He⁺ in a harmonic well and in an electric field of 0.25, m = 2: a lower bound from the local energy, built term by term

An electron moves at distance r from a nucleus of charge 2 fixed at the origin. A harmonic trap centred on the origin has frequency 0.25 along z and 0 across. An electric field of 0.25 is parallel to z. E is the lowest level with angular momentum 2 about the z axis. In atomic units
  H = −∇²/2 + V, with V = −2/r + z/4 + z²/32.
A large variational calculation gives E ≈ −0.557638 (computed). The task is to prove a lower bound without a basis set.

The configurations are |z| ≤ r. The lowest state is unique and has no nodes beyond those that its symmetry forces, so it is χ times a function of r and z, where χ = (x + iy)². As ∇²χ = 0, ∇²(χf) = χΔf, where Δf = ∇²f + 2∇χ·∇f/χ. Then
  |∇r|² = 1, |∇z|² = 1, ∇r·∇z = z/r, Δr = 6/r, Δz = 0.

The local energy of φ = χ exp(−S) is
  W = Hφ/φ = V + ΔS/2 − |∇S|²/2.
For any state ψ of this form, integration by parts gives ⟨ψ|H − W|ψ⟩ = ∫|∇ψ − ψ∇φ/φ|²/2 ≥ 0, so E ≥ inf W (Barta's inequality). Here S must be finite inside the region. It may have cusps, but no kink across a surface, which would add a delta function to W. W is concave in the coefficients of S, so optimizing them is a convex problem with one constraint for each configuration, and only a few constraints are active. Adding a multiple of f to S changes W at the rate Δf/2 − ∇S·∇f. It can raise the best bound by at most its coefficient times the sum of these rates, weighted by the active constraints' Lagrange multipliers. Limits are for ε → 0⁺. Where W diverges, the constraint is that its leading coefficient is not negative, and the rates are those of that coefficient. The rates use the printed coefficients. Multipliers and optimized values are only computed. The multipliers add up to 1, apart from those where W diverges, and negligible ones are left out. “Proved” means that W ≥ the bound, with its denominators cleared, was verified rigorously for all configurations by Bernstein subdivision. Proved bounds are rounded down, and the gaps and their percentages come from the bounds and E as printed.

Start with S = αr + βz, for which
  W = (3α − 2)/r − α²/2 − β²/2 − αβz/r + z/4 + z²/32.
With β = 0 and α = 0.67, E ≥ −0.725 is proved, which leaves a gap of 0.17 to the computed E.
At the optimum, the active constraints are:
  (1) r = 1/ε + 4, z = −4 (far away, at 90° to +z): W → −α²/2 − β²/2 − 1/2, multiplier 1
  (2) r = ε, z = 0 (at the origin, at 90° to +z): εW → 3α − 2, multiplier 0.22
Constraint (1) lies on r = 1/ε + ℓ, z = −ℓ for some ℓ, where
  W → −α²/2 − β²/2 − ℓ/4 + ℓ²/32.

Each new term comes from a scan of simple ones, with constants sized from the variational wave function. Every candidate in turn is added, with all the coefficients roughly optimized, and one is picked by how much of the gap it closes, with a penalty for a long Δf. The other candidates shown are sampled afterwards, favouring those that gain, but leaving out any that beat it or nearly tie. Pairs of the candidates shown are tried too, though some may be skipped. A pair is kept only if it looks clearly better than those tried that include the term picked and have no tiny coefficient. The search also tries dropping a term that it added earlier, or changing any constant in it. These tries are reported only when they are adopted.

Round 1. About 50 candidates are tried for a term γf, including these:
  f = z³/r, Δf = 6z/r − 10z³/r³.
  f = r²/(3 + r), Δf = 14/(3 + r) − 10r/(3 + r)² + 2r²/(3 + r)³.
  f = z/(10 + r), Δf = 2z/(10 + r)³ − 8z/(r(10 + r)²).
  f = ln(1 + r + z), Δf = 6/(r(1 + r + z)) − 2/(1 + r + z)² − 2z/(r(1 + r + z)²).
With all the coefficients optimized again:
  f | rates at (1), (2) | weighted sum | best γ | bound
  z³/r | 0, 0 | 0 | no gain (meaning under about 1% of what is left to gain)
  r²/(3 + r) | −0.67, 0 | −0.67 | −0.17 | −0.659
  z/(10 + r) | 0, 0 | 0 | no gain
  ln(1 + r + z) | 0, 3 | 0.66 | 0.28 | −0.665
Some of their pairs, including the one that looked best, as γf + δg:
  f | g | best γ, δ | bound
  z³/r | r²/(3 + r) | −0.013, −1.3 | −0.652
  z³/r | ln(1 + r + z) | −0.059, 1.2 | −0.614
  r²/(3 + r) | z/(10 + r) | −0.73, 9.7 | −0.655
  r²/(3 + r) | ln(1 + r + z) | −0.18, −0.013 | −0.659
Keep z³/r and ln(1 + r + z), so that S = αr + βz + γz³/r + δ ln(1 + r + z).
With δ = 1.2, γ = −0.06, β = 0.3 and α = 0.376, E ≥ −0.616 is proved, which leaves a gap of 0.058.
At the optimum, the active constraints are:
  (1) r = 6.82, z = −4.16 (at 128° to +z): multiplier 0.73
  (2) r = 1/ε + 4, z = −4 (far away, at 90° to +z): W → −α²/2 − β²/2 − 1/2, multiplier 0.19
  (3) r = 1.07, z = 0.62 (at 55° to +z): multiplier 0.08

Round 2. About 40 candidates are tried for a term ηf, including these:
  f = ln(5 + z²), Δf = 2/(5 + z²) − 4z²/(5 + z²)².
  f = ln(20 + r² − z²), Δf = 12/(20 + r² − z²) − 4r²/(20 + r² − z²)² + 4z²/(20 + r² − z²)².
  f = z²/r, Δf = 2/r − 8z²/r³.
  f = ln(50 + z²), Δf = 2/(50 + z²) − 4z²/(50 + z²)².
  f = r² − z², Δf = 12. It makes ε²W → −2η² at r = 1/ε, z = 0, so η = 0.
With all the coefficients optimized again:
  f | rates at (1), (2), (3) | weighted sum | best η | bound
  ln(5 + z²) | −0.10, 0.089, −0.11 | −0.065 | −0.80 | −0.597
  ln(20 + r² − z²) | −0.0085, 0, 0.23 | 0.012 | 0.31 | −0.612
  z²/r | −0.13, 0, −1.3 | −0.20 | −0.12 | −0.606
  ln(50 + z²) | −0.018, 0.044, −0.0091 | −0.0055 | −1.2 | −0.611
Keep ln(5 + z²), so that S = αr + βz + γz³/r + δ ln(1 + r + z) + η ln(5 + z²).
With η = −0.8, δ = 1, γ = −0.054, β = 0.01 and α = 0.34, E ≥ −0.599 is proved, which leaves a gap of 0.041.
At the optimum, the active constraints are:
  (1) r = 8.2, z = −2.9 (at 111° to +z): multiplier 0.57
  (2) r = 6.5, z = −5 (at 140° to +z): multiplier 0.34
  (3) r = 4.2, z = −1.2 (at 107° to +z): multiplier 0.09

Round 3. About 40 candidates are tried for a term ζf, including these:
  f = z/(20 + r), Δf = 2z/(20 + r)³ − 8z/(r(20 + r)²).
  f = 1/(1 + r + z), Δf = −6/(r(1 + r + z)²) + 4/(1 + r + z)³ + 4z/(r(1 + r + z)³).
  f = z³/(3 + r)², Δf = 6z/(3 + r)² − 24z³/(r(3 + r)³) + 6z³/(3 + r)⁴.
  f = z³/(20 + r), Δf = 6z/(20 + r) − 12z³/(r(20 + r)²) + 2z³/(20 + r)³.
  f = z²/(3 + r)², Δf = 2/(3 + r)² − 20z²/(r(3 + r)³) + 6z²/(3 + r)⁴.
  f = z², Δf = 2.
With all the coefficients optimized again:
  f | rates at (1), (2), (3) | weighted sum | best ζ | bound
  z/(20 + r) | −0.0060, 0.015, −0.013 | 0.00051 | 8.8 | −0.593
  1/(1 + r + z) | 0.00943, −0.0209, 0.0262 | 0.00063 | no gain
  z³/(3 + r)² | −0.097, 0.23, −0.090 | 0.015 | 0.80 | −0.592
  z³/(20 + r) | −0.46, 0.61, −0.21 | −0.074 | −0.10 | −0.592
  z²/(3 + r)² | 0.015, −0.037, 0.031 | −0.0012 | −0.69 | −0.596
  z² | 2.0, −2.9, 1.8 | 0.32 | 0.060 | −0.580
Keep z², so that S = αr + βz + γz³/r + δ ln(1 + r + z) + η ln(5 + z²) + ζz².
With ζ = 0.06, η = −0.8, δ = 0.42, γ = −0.009, β = 0.346 and α = 0.5, E ≥ −0.581 is proved, which leaves a gap of 0.023.
At the optimum, the active constraints are:
  (1) r = 7.3, z = −4.8 (at 131° to +z): multiplier 0.51
  (2) r = 5.5, z = −1.5 (at 106° to +z): multiplier 0.24
  (3) r = 10.7, z = −3 (at 106° to +z): multiplier 0.23
  (4) r = 0.53, z = 0.53 (along +z): multiplier 0.02
Constraint (4) lies on r = ℓ, z = ℓ for some ℓ, where
  W = (3α − 2)/ℓ + ζ − 2γ + ℓ/4 + ℓ²/32 + 3δ/(ℓ(1 + 2ℓ)) − 2δ/(1 + 2ℓ)² + η/(5 + ℓ²) − 2ηℓ²/(5 + ℓ²)² − (α + β + 2γℓ + 2ζℓ + 2δ/(1 + 2ℓ) + 2ηℓ/(5 + ℓ²))²/2.

Round 4. About 35 candidates are tried for a term κf, including these:
  f = z/(3 + r)², Δf = 6z/(3 + r)⁴ − 16z/(r(3 + r)³).
  f = z²/r.
  f = z/(3 + r), Δf = 2z/(3 + r)³ − 8z/(r(3 + r)²).
  f = z³/r², Δf = 6z/r² − 18z³/r⁴.
  f = z²/(20 + r)², Δf = 2/(20 + r)² − 20z²/(r(20 + r)³) + 6z²/(20 + r)⁴.
  f = 1/(1 + r + z).
  f = r²/(10 + r), Δf = 14/(10 + r) − 10r/(10 + r)² + 2r²/(10 + r)³.
With all the coefficients optimized again:
  f | rates at (1), (2), (3), (4) | weighted sum | best κ | bound
  z/(3 + r)² | 0.0017, −0.0051, −0.0015, −0.24 | −0.0055 | −5.1 | −0.5682
  z²/r | −0.28, 0.38, 0.21, −6.8 | −0.14 | −0.027 | −0.5784
  z/(3 + r) | 0.026, −0.045, −0.017, −0.59 | −0.013 | −1.2 | −0.5732
  z³/r² | 0.18, −0.22, −0.13, −12 | −0.23 | −0.021 | −0.5787
  z²/(20 + r)² | −0.0029, 0.0033, 0.0024, −0.0010 | −0.00016 | −14 | −0.5786
  1/(1 + r + z) | 0.00144, 0.0234, 0.00704, −0.336 | 0.0012 | 0.35 | −0.5794
  r²/(10 + r) | −0.073, 0.096, −0.12, 0.53 | −0.031 | −0.32 | −0.5751
Keep z/(3 + r)², so that S = αr + βz + γz³/r + δ ln(1 + r + z) + η ln(5 + z²) + ζz² + κz/(3 + r)².
With κ = −5, ζ = 0.096, η = −0.32, δ = 0.35, γ = 0.004, β = 0.792 and α = 0.49, E ≥ −0.5688 is proved, which leaves a gap of 0.011.

In all, S = 0.49r + 0.792z + 0.004z³/r + 0.35 ln(1 + r + z) − 0.32 ln(5 + z²) + 0.096z² − 5z/(3 + r)²
gives E ≥ −0.5688. The gap is 6.7% of the first one. Optimized, all the terms give −0.5682, and leaving out one that was added earlier would give:
  without z³/r: −0.5684
  without ln(1 + r + z): −0.622
  without ln(5 + z²): −0.5720
  without z²: −0.597